Bounds from concavity in the Kondo–Hubbard model on the diamond chain at n = 1

Spin-½ electrons move on an infinite one-dimensional lattice with sites A, B and C in each cell. Each site i also has a localized spin ½, labelled i′. Each cell's bonds, with the far end's cell offset in brackets, are A–B, A–C, B–A(1), C–A(1). Coordination numbers are 4 for A, and 2 for B and C.

  H = −Σ_bonds t T_ij + Σ_sites [(U/2) q_i² + J_K S_i·S_i′],

with T_ij = Σ_σ (c†_iσ c_jσ + h.c.), q_i = n_i − 1 and S_i the spin at i. Here t = 1, U = 16 and J_K = 3. There is n = 1 electron per site, and e is the ground-state energy per site. What do energy bounds at other values of J_K prove about w = ⟨∂H/∂J_K⟩ per site, in any ground state at J_K = 3?

Bounds on e and w are rounded outwards (lower ones down, upper ones up). Gaps come from the printed numbers.

Here w = (1/3)⟨S_i·S_i′ on A⟩ + (2/3)⟨S_i·S_i′ on B and C⟩, averaged over equivalent terms. The ground state at J_K = 3 is a trial state at any other J_K, so e(J_K) ≤ e(3) + (J_K − 3)w. A lower bound at a larger J_K therefore limits w from below, and one at a smaller J_K from above.

Lower bounds come from Anderson's argument. In a symmetry-averaged state equivalent terms have equal means, so one cell of H has the same mean as any cluster operator h with the same total coefficient for each type of term. That mean is at least the lowest level of h over all particle numbers. The equivalent sites are B ~ C. The coefficients are optimized on the sites A0 B0 A1, and then on A0 B0 C0 A1 B1, there with T_ij and S_i·S_j allowed on further pairs, in 10 s a point. Sites are named by position, so B1 is site B of cell 1. Upper bounds are from matrix-product states of bond dimension up to 56. The gap between the two is given relative to the energy that the upper bound gains over uncorrelated sites, filled at random so as to minimize just the on-site terms.

At J_K = 3, with sites numbered from 1 as listed, the coefficients on three sites round to
  h = −4(T_12 + T_23)/2 + 3(S_1·S_1′ + S_3·S_3′)/2 + 6 S_2·S_2′ + 8(q_1² + q_3²)/2 + 16 q_2².
With 0, 1, 2, … electrons the lowest levels are about 24.00, 3.03, −2.06, −7.083, −2.06, 3.03, 24.00. The proved minimum gives e ≥ −7.0832/3 ≥ −2.3611.

At J_K = 6, the coefficients on three sites round to
  h = −4(T_12 + T_23)/2 + 6(S_1·S_1′ + S_3·S_3′)/2 + 12 S_2·S_2′ + 8(q_1² + q_3²)/2 + 16 q_2².
The levels are about 24.00, −1.38, −7.59, −13.763, −7.59, −1.38, 24.00. The proved minimum gives e ≥ −13.7626/3 ≥ −4.5876.

The table's other lower bounds, including all those on 5 sites, come from separate certificates that are not shown. Unless stated otherwise, what follows uses the better lower bound in each row.
J_K | lower bound, 3 sites | lower bound, 5 sites | upper bound | uncorrelated sites | gap
0 | −0.3939 | −0.2499 | – | – | –
0.75 | −0.7336 | −0.6672 | – | – | –
1.5 | −1.2607 | −1.2150 | −1.2022 | −1.1250 | 17%
2.25 | −1.8083 | −1.7700 | – | – | –
3 | −2.3611 | −2.3269 | −2.3166 | −2.2500 | 15%
4.5 | −3.4724 | −3.4434 | – | – | –
6 | −4.5876 | −4.5618 | −4.5538 | −4.5000 | 15%
9 | −6.8233 | −6.8021 | – | – | –
12 | −9.0633 | −9.0451 | – | – | –

The chords from J_K = 3 are:
  to 0: w ≤ (−2.3166 + 0.2499)/3 ≤ −0.688
  to 0.75: w ≤ (−2.3166 + 0.6672)/2.25 ≤ −0.733
  to 1.5: w ≤ (−2.3166 + 1.2150)/1.5 ≤ −0.734
  to 2.25: w ≤ (−2.3166 + 1.7700)/0.75 ≤ −0.728
  to 4.5: w ≥ (−3.4434 + 2.3166)/1.5 ≥ −0.752
  to 6: w ≥ (−4.5618 + 2.3166)/3 ≥ −0.749
  to 9: w ≥ (−6.8021 + 2.3166)/6 ≥ −0.748
  to 12: w ≥ (−9.0451 + 2.3166)/9 ≥ −0.748
So −0.748 ≤ w ≤ −0.734, from J_K = 9 and 1.5. The trial state has −0.744 (uncertified). With three sites the range is −0.750 to −0.703. The short chord to 4.5 is not the best, and over so small a step the gap 0.0103 amounts to 0.0069 in w.

At J_K = 1.5 the best chords go to 6 and 0.75: w ≥ (−4.5618 + 1.2022)/4.5 ≥ −0.747 and w ≤ (−1.2022 + 0.6672)/0.75 ≤ −0.713, against −0.740 in the trial state.
At J_K = 6 the best chords go to 12 and 2.25: w ≥ (−9.0451 + 4.5538)/6 ≥ −0.749 and w ≤ (−4.5538 + 1.7700)/3.75 ≤ −0.742, against −0.747 in the trial state.
These two ranges overlap, so they do not prove that w changes at all. Concavity also fills in the table: e(3.75) is at least the average of −2.3269 and −3.4434, so at least −2.8852, and at most −2.3166 + 0.75 × (−0.734) ≤ −2.8671.